A ring of 24 squares around 1/3 of a flux quantum

· · A · · · · ·
· B C D E · · ·
· F ○ G H I J K
L M ○ ○ ○ N · ·
O P ○ Q R S · ·
· T U V W X · ·

A flux f = 1/3 threads the hole ○, and the lettered unit squares are field-free, with Neumann walls. Bound the lowest eigenvalue λ₁ of the continuum magnetic Laplacian.

Bounds, including those on the difference between two levels, are rounded outwards (lower ones down, upper ones up). Gaps and that difference come from the printed bounds.

For an upper bound, let ψ have constant modulus, and let its phase change only across the strips from the hole to the outside: F, N and U of length 1; AC, DG, EH, LM, OP, QV and RW of length 2; QRS of length 3; GHIJK of length 5. They cross at right angles in G, H, Q and R, and add like resistors, to Σ1/length = 211/30, so λ₁ ≤ (2π/3)²/(24×211/30) ≤ 0.0260.

From below, split ψ into its means on the squares and a remainder, which costs at least π². That gives 1/λ₁ ≤ 1/a + 1/π², where a is the lowest level of the squares' graph Laplacian, with the phase 2π/3 on TU. Less 0.0137, that matrix has these Gaussian pivots:

square | neighbours | diagonal | pivot
A | C | 0.9863 | 0.986
B | C F | 1.9863 | 1.986
C | A B D | 2.9863 | 1.469
D | C E G | 2.9863 | 2.306
E | D H | 1.9863 | 1.553
F | B M | 1.9863 | 1.245
G | D H | 1.9863 | 1.402
H | E G I | 2.9863 | 1.141
I | H J N | 2.9863 | 2.110
J | I K | 1.9863 | 1.512
K | J | 0.9863 | 0.325
L | M O | 1.9863 | 1.986
M | F L P | 2.9863 | 1.588
N | I S | 1.9863 | 1.042
O | L P | 1.9863 | 1.320
P | M O T | 2.9863 | 1.019
Q | R V | 1.9863 | 1.986
R | Q S W | 2.9863 | 2.483
S | N R X | 2.9863 | 1.596
T | P U | 1.9863 | 0.989
U | T V | 1.9863 | 0.975
V | Q U W | 2.9863 | 1.350
W | R V X | 2.9863 | 1.348
X | S W | 1.9863 | 0.00037

All 24 are positive, so a > 0.0137 and λ₁ ≥ 0.0136. On Crouzeix–Raviart triangles of diameter h:

h | edges | Liu's bound | linear Ritz | gap/Ritz | time
1 | 164 | 0.0152 | 0.0195 | 22% | 20 ms
1/2 | 616 | 0.0163 | 0.0181 | 9.9% | 50 ms
1/4 | 2384 | 0.01677 | 0.01747 | 4.0% | 80 ms
1/8 | 9376 | 0.01697 | 0.01725 | 1.6% | 0.3 s

Given Liu's bound on a higher level, Lehmann–Goerisch with quartic elements encloses two.

f | graph bound | given | λ₁ | λ₂ | strips' bound
1/16 | 0.000487 | λ₃ ≥ 0.16 | 0.0006092 to 0.0006093 | 0.1284 to 0.1286 | 5π²/54016 ≤ 0.000914
1/8 | 0.00194 | λ₃ ≥ 0.176 | 0.002434 to 0.002435 | 0.1137 to 0.1138 | 5π²/13504 ≤ 0.00366
1/4 | 0.00775 | λ₃ ≥ 0.208 | 0.009688 to 0.009689 | 0.08540 to 0.08542 | 5π²/3376 ≤ 0.0147
1/3 | 0.0136 | λ₃ ≥ 0.229 | 0.01710 to 0.01711 | 0.06840 to 0.06841 | 5π²/1899 ≤ 0.0260
3/8 | 0.0171 | λ₃ ≥ 0.238 | 0.02153 to 0.02154 | 0.06059 to 0.06060 | 45π²/13504 ≤ 0.0329
7/16 | 0.0230 | λ₃ ≥ 0.249 | 0.02880 to 0.02881 | 0.05005 to 0.05006 | 245π²/54016 ≤ 0.0448
1/2 | 0.0275 | λ₃ ≥ 0.254 | 0.03409 to 0.03411 | 0.04365 to 0.04367 | 5π²/844 ≤ 0.0585

At f = 1/2 they avoid crossing by 0.00954 to 0.00958, and the lower quartic state has these probabilities, in percent and uncertified:

   ·    ·  3.3    ·    ·    ·    ·    ·
   ·  1.7  3.1  4.9  6.0    ·    ·    ·
   ·  0.5    ○  5.6  6.4  7.4  8.4  9.0
<0.1 <0.1    ○    ○    ○  7.1    ·    ·
 0.1  0.2    ○  4.9  5.8  6.5    ·    ·
   ·  0.9  2.3  4.2  5.5  6.2    ·    ·